A quadrilateral in the magnetic field B = 8

The vertices are (0, 0), (2, 0), (4, 1) and (3, 2). Bound the lowest eigenvalue λ₁ of the continuum (−i∇ − A)², with curl A = B and hard walls.

Bounds, including that on |A|, are rounded outwards (lower ones down, upper ones up). Percentages come from the printed bounds.

The flux is 8×3.5/2π = 4.46 quanta. Take A = B(0.3x − 0.7y, 0.3x − 0.3y − 0.6).

corner | A/B | squared
(0, 0) | (0, −0.6) | 0.36
(2, 0) | (0.6, 0) | 0.36
(4, 1) | (0.5, 0.3) | 0.34
(3, 2) | (−0.5, −0.3) | 0.34

So |A| ≤ 0.6B, and by the triangle inequality no √λₙ moves faster than 0.6 per unit of B. If the bound so carried for level n exceeds Ritz value n − 1, Lehmann–Goerisch restores tight lower bounds below n. Each step thus spends at least one level. At B = 0, where Lehmann–Goerisch starts the chain from Liu's bound on a higher level, 8.2622 ≤ λ₁ ≤ 8.2624. Each row carries one bound to the next field, checks it against the Ritz value below it, and encloses λ₁ there.

at the old B | new B | carried bound | Ritz | λ₁
λ₂₈ ≥ 127.7 | 0.15 | (√127.7 − 0.09)² ≥ 125.6 | λ₂₇ ≤ 121.3 | 8.263 to 8.264
λ₂₇ ≥ 120.0 | 0.2 | (√120.0 − 0.03)² ≥ 119.3 | λ₂₆ ≤ 117.7 | 8.263 to 8.264
λ₂₄ ≥ 113.1 | 0.6 | (√113.1 − 0.24)² ≥ 108.0 | λ₂₃ ≤ 105.8 | 8.276 to 8.277
λ₂₃ ≥ 104.8 | 0.7 | (√104.8 − 0.06)² ≥ 103.5 | λ₂₂ ≤ 101.2 | 8.281 to 8.282
λ₂₁ ≥ 99.51 | 0.75 | (√99.51 − 0.03)² ≥ 98.91 | λ₂₀ ≤ 97.49 | 8.283 to 8.284
λ₂₀ ≥ 96.78 | 1.25 | (√96.78 − 0.3)² ≥ 90.96 | λ₁₉ ≤ 89.93 | 8.322 to 8.323
λ₁₉ ≥ 89.11 | 1.55 | (√89.11 − 0.18)² ≥ 85.74 | λ₁₈ ≤ 84.96 | 8.354 to 8.355
λ₁₈ ≥ 84.10 | 1.65 | (√84.10 − 0.06)² ≥ 83.00 | λ₁₇ ≤ 82.30 | 8.366 to 8.367
λ₁₇ ≥ 81.67 | 2 | (√81.67 − 0.21)² ≥ 77.91 | λ₁₆ ≤ 76.94 | 8.415 to 8.416
λ₁₆ ≥ 76.50 | 2.45 | (√76.50 − 0.27)² ≥ 71.84 | λ₁₅ ≤ 71.15 | 8.491 to 8.492
λ₁₅ ≥ 70.75 | 2.55 | (√70.75 − 0.06)² ≥ 69.74 | λ₁₄ ≤ 69.33 | 8.510 to 8.511
λ₁₄ ≥ 68.66 | 2.8 | (√68.66 − 0.15)² ≥ 66.19 | λ₁₃ ≤ 65.72 | 8.560 to 8.561
λ₁₃ ≥ 65.44 | 3.25 | (√65.44 − 0.27)² ≥ 61.14 | λ₁₂ ≤ 60.42 | 8.663 to 8.664
λ₁₂ ≥ 60.28 | 3.5 | (√60.28 − 0.15)² ≥ 57.97 | λ₁₁ ≤ 57.33 | 8.727 to 8.728
λ₁₁ ≥ 57.18 | 3.85 | (√57.18 − 0.21)² ≥ 54.04 | λ₁₀ ≤ 53.46 | 8.823 to 8.825
λ₁₀ ≥ 53.36 | 4.65 | (√53.36 − 0.48)² ≥ 46.57 | λ₉ ≤ 46.35 | 9.077 to 9.078
λ₉ ≥ 46.05 | 5.1 | (√46.05 − 0.27)² ≥ 42.45 | λ₈ ≤ 42.21 | 9.240 to 9.241
λ₈ ≥ 42.07 | 5.6 | (√42.07 − 0.3)² ≥ 38.26 | λ₇ ≤ 37.82 | 9.436 to 9.437
λ₇ ≥ 37.73 | 6.2 | (√37.73 − 0.36)² ≥ 33.43 | λ₆ ≤ 33.26 | 9.694 to 9.695
λ₆ ≥ 33.16 | 6.45 | (√33.16 − 0.15)² ≥ 31.45 | λ₅ ≤ 31.10 | 9.809 to 9.810
λ₅ ≥ 31.05 | 7.5 | (√31.05 − 0.63)² ≥ 24.42 | λ₄ ≤ 24.17 | 10.33 to 10.34
λ₄ ≥ 24.13 | 8 | (√24.13 − 0.3)² ≥ 21.27 | λ₃ ≤ 18.23 | 10.6053 to 10.6056

After 22 steps with 651 quintic functions (7.6 s), 10.6053 ≤ λ₁ ≤ 10.6056, a width of 0.013% of the magnetic shift, which is about 10.6056 − 8.2622 = 2.3434. Also 13.65 ≤ λ₂ ≤ 13.66 and 18.21 ≤ λ₃ ≤ 18.23. The Landau bound λ₁ ≥ B reaches 75% of λ₁, and the diamagnetic bound, which is the field-free 8.2622, reaches 78%. Uncertified, the field-free state has the position covariance C ≈ [0.1757, 0.06905; 0.06905, 0.08578], so its shift B² det C/tr C ≈ 2.52 in the best linear gauge is 1.08 times the true one.